Ground-state bootstrap of two coupled Kerr oscillators with three-photon driving

Bosonic modes a and b have, with no cut-off on the number of quanta,
  H = a†²a² + a†a + 2b†²b² + 2b†b − (b†³ + b³) − (a†b + b†a).
Bound its lowest eigenvalue E₀ on both sides.

Bounds, including derived ones, are rounded outwards (lower ones down, upper ones up). Widths and growth factors come from the printed numbers.

H conserves a†a + b†b modulo 3. Means are taken in a ground state, averaged over all phase rotations that fix H and complex conjugation, so they are real. The equations of motion are
  [a, H] = 2a†a² + a − b
  [b, H] = 4b†b² − 3b†² − a + 2b
Stationarity, ⟨[O, H]⟩ = 0, gives
  O = a†b: −2⟨a†b†a²⟩ + 4⟨b†²ab⟩ − 3⟨ab²⟩ − ⟨a†a⟩ + ⟨b†a⟩ + ⟨b†b⟩ = 0
  O = b³: 12⟨b†b⁴⟩ − 9⟨b†²b²⟩ − 3⟨ab²⟩ + 18⟨b³⟩ − 18⟨b†b⟩ − 6 = 0
No operator lowers the ground energy, so ⟨O†[H, O]⟩ ≥ 0:
  O = a: −2⟨a†²a²⟩ − ⟨a†a⟩ + ⟨b†a⟩ ≥ 0
  O = a†: 2⟨a†²a²⟩ + 5⟨a†a⟩ − ⟨b†a⟩ + 1 ≥ 0
  O = b: −4⟨b†²b²⟩ + 3⟨b³⟩ + ⟨b†a⟩ − 2⟨b†b⟩ ≥ 0
  O = b†: 4⟨b†²b²⟩ − 3⟨b³⟩ − ⟨b†a⟩ + 10⟨b†b⟩ + 2 ≥ 0
  O = a†a: ⟨b†a⟩ ≥ 0
  O = a†b: 2⟨a†²b†a²b⟩ − 4⟨a†b†²ab²⟩ + 3⟨a†ab³⟩ + ⟨a†b†a²⟩ + 3⟨a†b†ab⟩ − ⟨b†²ab⟩ − 4⟨b†²b²⟩ + 3⟨b³⟩ + ⟨b†a⟩ − ⟨b†b⟩ ≥ 0

For a short certificate, H equals −0.38224 + (a†²)(a²) + Σ v†Gv, where the positive pivots of G's Gaussian elimination show that it is a sum of squares:
  v = (b², b†, a†), G = [1.96518, −0.7686, −0.148; −0.7686, 0.301, 0.058; −0.148, 0.058, 0.0116], pivots ≈ 2.0, 3.9×10⁻⁴, 4.2×10⁻⁴
    v†Gv = 1.96518b†²b² − 0.148(a†b†² + ab²) − 0.7686(b†³ + b³) + 0.0116a†a + 0.058(a†b + b†a) + 0.301b†b + 0.3126
  v = (b†², b, a), G = [0.03482, −0.2314, 0.148; −0.2314, 1.55972, −1.058; 0.148, −1.058, 0.9884], pivots ≈ 0.035, 0.022, 0.11
    v†Gv = 0.03482b†²b² + 0.148(a†b†² + ab²) − 0.2314(b†³ + b³) + 0.9884a†a − 1.058(a†b + b†a) + 1.699b†b + 0.06964
So E₀ ≥ −0.38224.

By themselves, squares O†O with O above degree 2 add nothing, since their leading terms can't cancel. They count in the rows that impose both ⟨O†O⟩ ≥ 0 and ⟨O†[H, O]⟩ ≥ 0. The table has the least and greatest ⟨H⟩ that the constraints allow, for all O up to a degree, from exactly checked semidefinite duals. The width between them is relative to 0.371, the best upper bound's gain over the best coherent state, whose energy is about 0.

constraints | free moments | lower | upper | width | seconds
squares only | 13 | −0.3772 | none | — | 0.04
both, degree 2 | 21 | −0.3772 | −0.232 | 0.39 | 0.09
both, degree 3 | 52 | −0.37116 | −0.3680 | 0.0085 | 0.3
both, degree 4 | 93 | −0.370580305 | −0.370580261 | 1.2×10⁻⁷ | 2

A trial state with 30 oscillator states a mode gives E₀ ≤ −0.370580303. With constraints left out at degree 3, each bound's distance from the opposite end of the best interval, [−0.370580305, −0.370580303], grows by the factor in brackets:

restriction | lower | upper
O above degree 2 only annihilates | −0.3770 (×11) | −0.339 (×12)
O above degree 2 has at most one creation operator | −0.3765 (×10) | −0.344 (×10)
no O above degree 2 mixes modes | −0.3735 (×5.0) | −0.331 (×15)
⟨O†[H, O]⟩ ≥ 0 only to degree 2, stationarity kept | −0.3763 (×9.9) | −0.354 (×6.4)
⟨O†O⟩ only to degree 2 | −0.3772 (×11) | −0.250 (×47)

With ⟨H⟩ at most the trial state's energy, the constraints bound other means, beside uncertified values.

mean of | certified at degree 3 | an optimum with squares only
a†a | [0.0018, 0.0051] | 0.0018
b†b | [0.0730, 0.0761] | 0.073
a†²a² | [0.00046, 0.00059] | 0.00050
a†b + b†a | [0.0219, 0.0282] | 0.022
a†b†ab | [0.00340, 0.00393] | 0.013

The vacuum gives E₀ ≤ 0. On the Fock states |0, 0⟩, |0, 3⟩, |0, 6⟩, |1, 2⟩, |2, 1⟩,
  H = [0, −√6, 0, 0, 0; −√6, 18, −2√30, −√3, 0; 0, −2√30, 72, 0, 0; 0, −√3, 0, 9, −2; 0, 0, 0, −2, 6],
and the vector (1, 0.15, 0.02, 0.03, 0.01) gives E₀ ≤ −0.3661. The covariance of a†a and b†b is positive, in [0.00301, 0.00380].